Order of two Bloch levels at M in a hexagonal lattice with plane group p31m

A particle in the infinite continuum has H = −∇² + V, with

V = 0.3 C₁ − 0.3 C₂
C₁ = cos x + cos y + cos(x − y)
C₂ = sin(2x − y) − sin(x − 2y) − sin(x + y)

The coordinates are the phases bᵢ·r of the cell's reciprocal basis, so ∇² = ∂x² + ∂x∂y + ∂y², with energies in units of ħ²b₁²/2m. Reciprocal vectors G = (h, j) have integer entries, and |G|² = h² + hj + j².

At Bloch vector k = (1/2, 0), sector A is even under (x, y) → (−x, −x + y). Sector B is odd under (−x, −x + y). Bound their lowest levels, E_A and E_B, and Δ = E_B − E_A.

Bounds are rounded outwards (lower ones down, upper ones up). Percentages, and bounds on Δ for this V, come from the printed numbers.

Term by term V ≥ −(0.3×3 + 0.3×3) = −1.8, and subdividing the cell proves V ≥ v = −0.849.

Sector A has symmetrized waves of kinetic energy 0.25, 0.75, 0.75, …, of which eleven are needed.

function | kinetic energy t | mean square
f₁ = cos(x/2) | 0.25 | 1/2
f₂ = cos(x/2 − y) | 0.75 | 1/2
f₃ = sin(x/2 − y) | 0.75 | 1/2
f₄ = cos(3x/2 − y) + cos(x/2 + y) | 1.75 | 1
f₅ = sin(3x/2 − y) − sin(x/2 + y) | 1.75 | 1
f₆ = cos(3x/2) | 2.25 | 1/2
f₇ = cos(3x/2 − 2y) + cos(x/2 − 2y) | 3.25 | 1
f₈ = sin(3x/2 − 2y) + sin(x/2 − 2y) | 3.25 | 1
f₉ = sin(5x/2 − y) − sin(3x/2 + y) | 4.75 | 1
f₁₀ = sin(5x/2 − 2y) − sin(x/2 + 2y) | 5.25 | 1
f₁₁ = sin(3x/2 − 3y) | 6.75 | 1/2

C₁f₁ = (1/2) f₁ + f₂ + (1/2) f₄ + (1/2) f₆
C₂f₁ = (1/2) f₅ − (1/2) f₈ + (1/2) f₉
Vf₁ = 0.15 f₁ + 0.3 f₂ + 0.15 f₄ − 0.15 f₅ + 0.15 f₆ + 0.15 f₈ − 0.15 f₉
C₁f₂ = f₁ + (1/2) f₄ + (1/2) f₇
C₂f₂ = −(1/2) f₃ + (1/2) f₁₀ − (1/2) f₁₁
Vf₂ = 0.3 f₁ + 0.15 f₃ + 0.15 f₄ + 0.15 f₇ − 0.15 f₁₀ + 0.15 f₁₁

So f₁ has energy θ = 0.25 + 0.15 = 0.4, and squared couplings (after normalization) w₂ = 0.3² = 0.09, w₄ = 0.15²×2 = 0.045, w₅ = 0.15²×2 = 0.045, w₆ = 0.15² = 0.0225, w₈ = 0.15²×2 = 0.045 and w₉ = 0.15²×2 = 0.045. Orthogonal to f₁ and f₂, H ≥ t + v ≥ 0.75 − 0.849 = −0.099. So E = −0.134 is a lower bound if the Schur complement of H − E on f₁ and f₂ is nonnegative. Each other function lowers that by at most the product of its couplings over t + v − E, which leaves 1/2 × [[a, b], [b, c]], with
a = 0.534 − 0.09/1.035 − 0.0225/1.535 − 0.045/2.535 − 0.045/4.035 ≥ 0.4034
c = 0.884 − 0.0225/0.035 − 0.045/1.035 − 0.045/2.535 − 0.045/4.535 − 0.0225/6.035 ≥ 0.1662
|b| = |0.3 − 0.045/1.035| ≤ 0.2566
As a > 0 and ac ≥ b², E_A ≥ −0.134. From above, f₁ + u f₂ has energy (0.4 + 0.6 u + 0.75 u²)/(1 + u²), and u = −0.57 gives E_A ≤ 0.228.

Sector B starts at t = 0.25, 1.75, 1.75, …, of which eleven are needed.

function | t | mean square
g₁ = sin(x/2) | 0.25 | 1/2
g₂ = cos(3x/2 − y) − cos(x/2 + y) | 1.75 | 1
g₃ = sin(3x/2 − y) + sin(x/2 + y) | 1.75 | 1
g₄ = sin(3x/2) | 2.25 | 1/2
g₅ = cos(3x/2 − 2y) − cos(x/2 − 2y) | 3.25 | 1
g₆ = sin(3x/2 − 2y) − sin(x/2 − 2y) | 3.25 | 1
g₇ = cos(5x/2 − y) − cos(3x/2 + y) | 4.75 | 1
g₈ = cos(5x/2 − 2y) − cos(x/2 + 2y) | 5.25 | 1
g₉ = sin(5x/2) | 6.25 | 1/2
g₁₀ = sin(5x/2 − 3y) − sin(x/2 − 3y) | 7.75 | 1
g₁₁ = sin(7x/2 − 2y) + sin(3x/2 + 2y) | 9.25 | 1

C₁g₁ = −(1/2) g₁ + (1/2) g₃ + (1/2) g₄
C₂g₁ = (1/2) g₂ + (1/2) g₅ − (1/2) g₇
Vg₁ = −0.15 g₁ − 0.15 g₂ + 0.15 g₃ + 0.15 g₄ − 0.15 g₅ + 0.15 g₇
C₁g₂ = (1/2) g₅ + (1/2) g₇ + (1/2) g₈
C₂g₂ = g₁ + (1/2) g₃ − (1/2) g₆ − g₉ − (1/2) g₁₀ + (1/2) g₁₁
Vg₂ = −0.3 g₁ − 0.15 g₃ + 0.15 g₅ + 0.15 g₆ + 0.15 g₇ + 0.15 g₈ + 0.3 g₉ + 0.15 g₁₀ − 0.15 g₁₁

Here θ = 0.25 − 0.15 = 0.1, and w₂ = 0.15²×2 = 0.045, w₃ = 0.15²×2 = 0.045, w₄ = 0.15² = 0.0225, w₅ = 0.15²×2 = 0.045 and w₇ = 0.15²×2 = 0.045. Keeping g₁ and g₂, with E = −0.013 below 1.75 − 0.849:
a = 0.113 − 0.045/0.914 − 0.0225/1.414 − 0.045/2.414 − 0.045/3.914 ≥ 0.0177
c = 3.526 − 0.045/0.914 − 0.09/2.414 − 0.045/3.914 − 0.045/4.414 − 0.09/5.414 − 0.045/6.914 − 0.045/8.414 ≥ 3.3893
|b| = |−0.3 + 0.045/0.914 + 0.045/2.414 − 0.045/3.914| ≤ 0.2437
As a > 0 and ac ≥ b², E_B ≥ −0.013. From above, g₁ + u g₂ has energy (0.1 − 0.6 u + 3.5 u²)/(1 + 2 u²), and u = 0.089 gives E_B ≤ 0.074.

So far −0.241 ≤ Δ ≤ 0.208, which leaves the order open. Now let P project on a sector's n functions of least kinetic energy, listed above or not. Ritz's upper bound ignores the rest. Schur's lower bound keeps the couplings to them, but lowers V to −0.849 among them. Aronszajn's lowers W = V + 0.849 ≥ 0 to WP(PWP)⁻¹PW, and also bounds the second level, which Temple's inequality needs.

sector | n | Ritz (upper) | Schur | Aronszajn | Temple | (upper − best lower)/splitting | time
A | 1 | 0.40 | −0.27 | −0.18 | no bound | 414% | 2 ms
A | 3 | 0.217 | 0.124 | 0.140 | −0.343 | 55% | 2 ms
A | 8 | 0.172 | 0.161 | 0.161 | 0.048 | 7.9% | 2 ms
A | 19 | 0.162742 | 0.162660 | 0.162661 | 0.160568 | 0.058% | 4 ms
A | 45 | 0.16266685 | 0.16266683 | 0.16266683 | 0.16266617 | 1.4×10⁻⁵% | 5 ms
B | 1 | 0.10 | −0.05 | −0.02 | −0.16 | 86% | 3 ms
B | 3 | 0.052 | 0.013 | 0.015 | −0.027 | 26% | 3 ms
B | 8 | 0.02319 | 0.02251 | 0.02254 | 0.02037 | 0.46% | 3 ms
B | 19 | 0.022624 | 0.022604 | 0.022604 | 0.022466 | 0.014% | 3 ms
B | 43 | 0.02260573 | 0.02260572 | 0.02260572 | 0.02260567 | 7.1×10⁻⁶% | 5 ms

Hence −0.14006113 ≤ Δ ≤ −0.14006110, and B is lower. Among all the levels at this k (uncertified), E_A is band 2 and E_B is band 1.

First-order perturbation theory gives Δ = −0.3. Second order gives 0.4 − 0.09/0.5 − 0.09/1.5 − 0.0225/2 − 0.045/3 − 0.045/4.5 ≈ 0.124 for A, which is provably too low, by about 28% of |Δ|. For B it gives 0.1 − 0.09/1.5 − 0.0225/2 − 0.045/3 − 0.045/4.5 ≈ 0.004, which is provably too low, by about 13% of |Δ|.

By Hellmann–Feynman, ⟨C⟩ is a level's slope in that term's amplitude. The means in the converged states are uncertified, and the last column is proved.

term | mean in f₁ | in state A | in g₁ | in state B | Δ without the term
C₁ | 1/2 | −0.51 | −1/2 | −0.67 | [−0.000001, 0.000001]
C₂ | 0 | 0.33 | 0 | 0.29 | [−0.147, −0.146]